Weighted clusters for the SU(3) Heisenberg model on the bond-decorated square-octagon lattice, J = (1, 1)

SU(3) spins, each with three colours, sit on the infinite square-octagon lattice with an extra site on every bond. Its 2D cell has ten sites (A1 to A4, B1 to B4, C1, C2), and C1(0,1) is C1 shifted by (0,1) cells. Each cell's twelve bonds form two symmetry classes:
class 1, J₁ = 1: A1–B1, A1–B2, A2–B1, A2–B3, A3–B3, A3–B4, A4–B2, A4–B4 (making octagons)
class 2, J₂ = 1: A1–C1, A2–C2, A3–C1(0,1), A4–C2(1,0) (making three-site paths)
H = Σ J Pᵢⱼ counts each bond once. Pᵢⱼ swaps two sites' colours. Bound the ground-state energy per site, e.

Bounds are rounded outwards (lower ones down, upper ones up), and a tiny safety margin can shift even round values. Unless stated otherwise, gaps and percentages come from the printed numbers.

Let p₁, p₂ be the means of ⟨P⟩ over each class. Then e = 0.8 p₁ + 0.4 p₂. The contents of Young diagrams with at most three rows show 2p₁ + p₂ ≥ −2 on a three-arm star (A1, B1, B2, C1). Multiplying by 0.4 gives e ≥ −0.8000.

Any state bounds e from above. These repeat a unit along the given cell vectors, perhaps with commuting or disjoint gates on top, so that interval arithmetic can evaluate them on the infinite lattice.
optimized unit | repeated by | e ≤
ten unentangled spins | (1,0) (0,1) | 10⁻⁶
two 10-site clusters | (1,1) (1,−1) | −0.5965
two 10-site clusters joined by four 3-site gates | (1,1) (1,−1) | −0.6358

For Anderson's cluster bound, spread one cell's total couplings, 8 for p₁ and 4 for p₂, over the matching terms in a cluster, to make an operator W. Averaged over its symmetry copies, ⟨W⟩ = 10e in the ground state, so e ≥ λ/10 for its lowest eigenvalue λ. The weights can be tuned, and other terms added with weights that cancel over equivalent places, since neither changes that average. These are five of 35 clusters tried with tuned weights, each the best trade-off of bound and simplicity in its size range, except III, picked as a weaker contrast:
I, A1 with its three neighbours: A1, C1, B1, B2
II, A1 with its three neighbours and three further sites: A1, C1, A3(0,−1), B1, B2, A2, A4
III, C1 with its two neighbours and four further sites: C1, A1, A3(0,−1), B1, B2, B3(0,−1), B4(0,−1)
IV, A1 with its three neighbours and five further sites: A1, C1, A3(0,−1), B1, B2, A2, A4, B3(0,−1), B4(0,−1)
V, A1 with its three neighbours and seven further sites: A1, C1, A3(0,−1), B1, B2, A2, A4, B3, B4, C2, C2(1,0)

The table has certified lower bounds on e, with the number of free weights in brackets. The gap is from a row's best bound to the best trial state's energy, relative to 1.0358, that state's depth below the infinite-temperature energy 0.4.
cluster | sites | bonds by class | equal weights | tuned weights | added pair terms | added three-site terms | gap | seconds
I | 4 | 2+1 | −0.8001 | none free | none free | none free | 16% | <0.1
II | 7 | 4+2 | −0.8597 | −0.7586 (2) | none free | none free | 12% | 0.2
III | 7 | 4+2 | −0.7925 | none free | none free | none free | 15% | <0.1
IV | 9 | 6+2 | −0.7891 | −0.7410 (3) | −0.7404 (6) | −0.7401 (15) | 10% | 0.9
V | 11 | 6+4 | −0.8003 | −0.7272 (4) | −0.7239 (13) | not run | 8.5% | 6
On V, tuned weights close 44% of the gap from −0.8003 and added pair terms 2.0%.

Number the sites of V from 1 to 11. Each row's terms share its weight evenly.
for | terms | equal weight | mean in a ground state of that W | tuned weight
p₁ | 1–4, 1–5 | 8/3 | −0.838 | 4.54
p₁ | 4–6, 5–7 | 8/3 | −0.218 | 2.36
p₁ | 6–8, 7–9 | 8/3 | −0.919 | 1.1
p₂ | 1–2 | 1 | −0.105 | 2.29
p₂ | 2–3 | 1 | −0.952 | 0.61
p₂ | 6–10, 7–11 | 2 | −0.838 | 1.1
Equal weights let p₁ be −0.919 on 6–8 but −0.218 on the equivalent 4–6. Tuning gives these two terms the weights 0.55 and 1.2, and both means become −0.585 in a mixture of the tuned W's lowest states. For the Young diagrams [4,4,3], [5,3,3], [6,3,2], [5,4,2], [5,5,1], W's lowest levels are −7.2719, −7.2710, −6.9440, −6.8761, −6.3156, and no other sector goes below the least of them. With these rounded weights, interval Cholesky factorization proves W ≥ −7.2720, so e ≥ −0.7272.

That optimum still tells apart operators that the lattice makes equivalent. Added terms equalize the sets (a), (b) and (c) in turn, each the best of up to four tried, using six of the nine further free weights.
set | added terms | mean just before its turn | weight
(a) | P on 2–4, 2–5 | 0.133 | 0.58
(a) | P on 4–10, 5–11 | 0.077 | −0.35
(a) | P on 8–10, 9–11 | 0.024 | −0.23
(b) | P on 4–5 | 0.190 | 0.26
(b) | P on 4–8, 5–9 | 0.105 | −0.26
(b) | P on 8–9 | 0.314 | 0
(c) | P on 1–8, 1–9 | 0.427 | 0.02
(c) | P on 4–7, 5–6 | 0.440 | 0.13
(c) | P on 6–9, 7–8 | 0.341 | −0.15
The six earlier weights are now 3.83, 2.81, 1.36, 1.85, 0.67, 1.48. With this rounding, W ≥ −7.2489, so e ≥ −0.7249, a gain of 0.0023. With unrounded weights, the three steps bring 22%, 46% and 32% of the gain. The table's −0.7239 comes from a separate certificate, with all 13 free weights tuned to seven decimals.

The best lower bound is the table's entry for V with added pair terms, whose certificate isn't printed. So −0.7239 ≤ e ≤ −0.6358, which is 0.6358 to 0.7239 below the unentangled state's 0. Diagonalizing 10 sites with periods (1,0) (0,1) gives an uncertified −0.6801.
uncertified mean | optimum of cluster V | best trial state | difference × coefficient in e
p₁ | −0.5864 | −0.5766 | 0.0078
p₂ | −0.6369 | −0.4363 | 0.0802
The last column adds up to 0.0880, which differs from cluster V's gap of 0.0881 owing to rounding.

Retuning cluster IV, without added terms, at other values of J₂ gives these bounds, beside its uncertified means:
J₂ | e ≥ | p₁ | p₂
0.25 | −0.6059 | −0.74 | −0.13
0.5 | −0.6379 | −0.69 | −0.44
0.75 | −0.6861 | −0.66 | −0.52
1.25 | −0.8026 | −0.61 | −0.63
1.5 | −0.8666 | −0.59 | −0.65
2 | −1.0010 | −0.56 | −0.69
Used as a trial state at another J₂, the original ground state has energy e + (0.4 p₂)(J₂ − 1), which can't be below that row's bound. Since e ≤ −0.6358, J₂ = 2 gives p₂ ≥ (−1.0010 + 0.6358)/0.4 ≥ −0.913 and J₂ = 0.25 gives p₂ ≤ (−0.6059 + 0.6358)/(−0.3) ≤ −0.099.